Effective mass along ∇x from the ground state's density, in a tetragonal lattice with space group P4̄2m

In the infinite continuum, H = −∇² + (∇²√ρ)/√ρ has ground state √ρ, where

ρ = 1 − 0.2 C₁ + 0.5 C₂ + 0.5 C₃
C₁ = cos x + cos y
C₂ = cos z
C₃ = sin x sin y sin z

The coordinates are the phases of the reciprocal basis vectors, in which ∇² = ∂x² + ∂y² + 1.5∂z². For small k along ∇x the lowest band is φ|k|². Bound φ = m/m*, which is also a mean-field condensate's superfluid fraction at this density.

Bounds are rounded outwards (lower ones down, upper ones up). Percentages come from the printed numbers.

For periodic u, the state √ρ exp(iκ(x + u)) has energy κ²J, where J = ⟨ρ|∇(x + u)|²⟩ is a mean over the cell. The best u is exact to order κ², so φ = min J. Subdividing the cell proves 0.09 ≤ ρ ≤ 1.91, so φ ≥ 0.09. By Cauchy–Schwarz, any conserved current also gives a lower bound. A uniform one gives φ ≥ 1/⟨1/ρ⟩ ≥ 0.73, and straight streamlines (Leggett) the mean of each line's harmonic mean, φ ≥ 0.93. At fixed x, ρ averages to 1 − 0.2 cos x, so the best u(x) gives the harmonic mean of that, φ ≤ 0.980.

Any u has a residual r = ∇·ρ∇(x + u), and correcting it would lower J by exactly ⟨r (−∇·ρ∇)⁻¹ r⟩. Replacing ρ there by its extremes puts the minimum between J − R/0.09 and J − R/1.91, where R = ⟨r (−∇²)⁻¹ r⟩. These twelve waves are needed, with −∇²f = tf:

wave | t | mean square
f₁ = sin x | 1 | 1/2
f₂ = cos x sin y sin z | 3.5 | 1/8
f₃ = sin x cos y | 2 | 1/4
f₄ = sin x cos z | 2.5 | 1/4
f₅ = sin y sin z | 2.5 | 1/4
f₆ = sin 2x | 4 | 1/2
f₇ = cos 2x sin y sin z | 6.5 | 1/8
f₈ = cos x sin 2y sin z | 6.5 | 1/8
f₉ = sin 2x cos 2y | 8 | 1/4
f₁₀ = cos x sin y sin 2z | 8 | 1/8
f₁₁ = sin 2x cos 2z | 10 | 1/4
f₁₂ = sin 2x cos 2y cos 2z | 14 | 1/8

∇x·∇C₁ = −f₁, ∇x·∇C₂ = 0 and ∇x·∇C₃ = f₂. So u = 0 has r = 0.2 f₁ + 0.5 f₂ and R = 0.2²×(1/2)/1 + 0.5²×(1/8)/3.5 ≈ 0.02893, giving 0.678 ≤ φ ≤ 0.985, which gains nothing from below. Next vary u in f₁ and f₂.

−∇·(C₁∇f₁) = f₃ + f₆
−∇·(C₂∇f₁) = f₄
−∇·(C₃∇f₁) = −f₇
−∇·(C₁∇f₂) = (5/4) f₅ + (9/4) f₇ + (9/4) f₈
−∇·(C₂∇f₂) = (5/2) f₁₀
−∇·(C₃∇f₂) = (1/4) f₆ − (1/2) f₉ − (5/8) f₁₁ + (7/8) f₁₂

With coefficients c₁ and c₂, J = 1 − 0.2 c₁ − 0.125 c₂ + 0.5 c₁² + 0.4375 c₂². Near its minimum, u = 0.2 f₁ + 0.14 f₂ has J ≈ 0.9711 and
r = 0.01 f₂ + 0.04 f₃ − 0.1 f₄ + 0.035 f₅ + 0.0225 f₆ + 0.163 f₇ + 0.063 f₈ + 0.035 f₉ − 0.175 f₁₀ + 0.04375 f₁₁ − 0.06125 f₁₂.
Then R ≈ 0.00257 (its largest parts being 39% from f₄, 20% from f₇ and 19% from f₁₀), so 0.942 ≤ φ ≤ 0.970. The best u has the symmetry of ∇x·∇ρ, and all such waves up to a cutoff give:

symmetrized waves in u | J ≤ | φ ≥ | φ ≤ | width/(1 − φ) | time
6 with t ≤ 3.5 | 0.970 | 0.953 | 0.969 | 49% | 5 ms
15 with t ≤ 6.5 | 0.9688 | 0.9588 | 0.9684 | 30% | 2 ms
33 with t ≤ 11 | 0.9678 | 0.9658 | 0.9677 | 5.8% | 1 ms
75 with t ≤ 19 | 0.96755 | 0.96704 | 0.96753 | 1.5% | 6 ms
167 with t ≤ 33.5 | 0.967484 | 0.967392 | 0.967480 | 0.27% | 7 ms
368 with t ≤ 57.5 | 0.9674708 | 0.9674631 | 0.9674704 | 0.022% | 16 ms
487 with t ≤ 69 | 0.9674702 | 0.9674659 | 0.9674700 | 0.013% | 24 ms

So 1.0336237 ≤ m*/m ≤ 1.0336282. Second order in ρ − 1 gives 1 − 0.02893, which is provably too high, by about 11% of 1 − φ. Along ∇z, φ lies in [0.8404, 0.8405], so that direction is heavier.

Changing the modulation gives:

ρ | second order | certified φ
1 − 0.1 C₁ + 0.25 C₂ + 0.25 C₃ | 0.9928 | [0.9925, 0.9926]
1 + 0.5 C₂ + 0.5 C₃ | 0.9911 | [0.9902, 0.9903]
1 − 0.2 C₁ + 0.5 C₃ | 0.9711 | [0.9698, 0.9699]
1 − 0.2 C₁ + 0.5 C₂ | 0.9800 | [0.9781, 0.9782]